Two-mode Rabi model with a Kerr term: which of two sectors lies lower

A doublet (σz = ±1, σ₊ = σ₋† = |↑⟩⟨↓|) couples to untruncated oscillators a and b. In units of a's quantum,
H = a†a + b†b + 1.5σz + 0.5a†²a² + 0.3(ab + a†b†)(σ₊ + σ₋).
E₁ is the lowest energy among the states that H connects to |0,0,↓⟩ (no quanta in a, none in b), and E₂ the same for |1,0,↓⟩. Enclose E₂ − E₁.

Bounds are rounded outwards (lower ones down, upper ones up), and pivots are rounded down. Gaps come from the printed numbers.

First sector. abσ₊ annihilates |0,0,↓⟩, and a†b†σ₊ and a†b†σ₋ alternately generate |0,0,↓⟩, |1,1,↑⟩, |2,2,↓⟩, |3,3,↑⟩, |4,4,↓⟩, …. In this chain d(n) = ⟨n|H|n⟩ and β(n) = ⟨n−1|H|n⟩², counting sites from 0.
|2j,2j,↓⟩: d(2j) = 2j + 2j − 1.5 + 0.5(2j)(2j−1) = 2j² + 3j − 1.5, β(2j) = 0.09(2j)².
|2j+1,2j+1,↑⟩: d(2j+1) = (2j+1) + (2j+1) + 1.5 + 0.5(2j+1)(2j) = 2j² + 5j + 3.5, β(2j+1) = 0.09(2j+1)².
Thus d = −1.5, 3.5, 3.5, 10.5, 12.5, 21.5, 25.5, 36.5, … and β = 0, 0.09, 0.36, 0.81, 1.44, 2.25, 3.24, 4.41, ….

Second sector. abσ₊ annihilates |1,0,↓⟩, and a†b†σ₊ and a†b†σ₋ alternately generate |1,0,↓⟩, |2,1,↑⟩, |3,2,↓⟩, |4,3,↑⟩, |5,4,↓⟩, ….
|2j+1,2j,↓⟩: d(2j) = (2j+1) + 2j − 1.5 + 0.5(2j+1)(2j) = 2j² + 5j − 0.5, β(2j) = 0.09(2j+1)(2j).
|2j+2,2j+1,↑⟩: d(2j+1) = (2j+2) + (2j+1) + 1.5 + 0.5(2j+2)(2j+1) = 2j² + 7j + 5.5, β(2j+1) = 0.09(2j+2)(2j+1).
Thus d = −0.5, 5.5, 6.5, 14.5, 17.5, 27.5, 32.5, 44.5, … and β = 0, 0.18, 0.54, 1.08, 1.8, 2.7, 3.78, 5.04, ….

In the first sector, ψ = (20, −1) has Σψ² = 401 and Σdψ² = −600 + 3.5 = −596.5, and the links subtract 2(20√0.09) ≥ 12, so ⟨H⟩ ≤ (−596.5 − 12)/401 ≤ −1.517. For any weight q > 0, a link can lower the energy by at most qψ(n)² + (β/q)ψ(n−1)², by a completed square. So H ≥ diag R, with R(n) = d(n) − q(n) − β(n+1)/q(n+1) and q(0) = 0. In the second sector, q(2j) = 2(2j+1) and q(2j+1) = 2(2j+2) give, for n ≥ 1,
R(2j) = 2j² + 5j − 0.5 − 2(2j+1) − 0.045(2j+1) = 2j² + 0.91j − 2.545,
R(2j+1) = 2j² + 7j + 5.5 − 2(2j+2) − 0.045(2j+2) = 2j² + 2.91j + 1.41.
Beyond site 3, R(n) ≥ R(4) = 7.275 ≥ x = −0.532, so there the pivots of H − x, eliminated inwards by p(n) = d(n) − x − β(n+1)/p(n+1), are at least q(n). From q(4) = 10, rounding down:
p(3): 15.032 − 1.8/10 → 14.852
p(2): 7.032 − 1.08/14.852 → 6.959
p(1): 6.032 − 0.54/6.959 → 5.954
p(0): 0.032 − 0.18/5.954 → 0.001
All are positive, so E₂ ≥ −0.532 > −1.517 ≥ E₁.

Conversely, for E₂, ψ = (50, −4) has Σψ² = 2516 and Σdψ² = −1250 + 88 = −1162, and the links subtract 2(200√0.18) ≥ 169.7, so ⟨H⟩ ≤ (−1162 − 169.7)/2516 ≤ −0.529. For E₁, q(2j) = 2(2j) and q(2j+1) = 2(2j+1) give
R(2j) = 2j² + 3j − 1.5 − 2(2j) − 0.045(2j+1) = 2j² − 1.09j − 1.545,
R(2j+1) = 2j² + 5j + 3.5 − 2(2j+1) − 0.045(2j+2) = 2j² + 0.91j + 1.41.
Beyond site 3, R(n) ≥ R(4) = 4.275 ≥ x = −1.52, and from q(4) = 8:
p(3): 12.02 − 1.44/8 → 11.84
p(2): 5.02 − 0.81/11.84 → 4.951
p(1): 5.02 − 0.36/4.951 → 4.947
p(0): 0.02 − 0.09/4.947 → 0.001
Hence 0.985 ≤ E₂ − E₁ ≤ −0.529 + 1.52 = 0.991.

With more digits, and the two gaps' sum relative to the splitting of about 0.988:
last site kept | E₁ | E₂ | both gaps/splitting | decided | time
1 | [−1.51827, −1.51793] | [−0.53031, −0.52985] | 8.1e-4 | yes | 7 ms
2 | [−1.5182022, −1.5181948] | [−0.5302424, −0.5302347] | 1.5e-5 | yes | 7 ms
3 | [−1.518198481, −1.518198425] | [−0.530238762, −0.530238712] | 1.1e-7 | yes | 8 ms
So 0.98795966 ≤ E₂ − E₁ ≤ 0.98795977 from the last row, against 1 without the coupling. The last row's upper states have ⟨a†a⟩ ≈ 0.00377, ⟨b†b⟩ ≈ 0.00377 and ⟨σz⟩ ≈ −0.993, against ⟨a†a⟩ ≈ 1.01, ⟨b†b⟩ ≈ 0.00517 and ⟨σz⟩ ≈ −0.990 (uncertified).

With the couplings scaled by λ:
λ | E₂ − E₁
0.25 | [0.999, 1.000]
0.5 | [0.996, 0.997]
0.75 | [0.993, 0.994]
1 | [0.987, 0.988]
1.25 | [0.981, 0.982]
1.5 | [0.972, 0.973]
2 | [0.951, 0.952]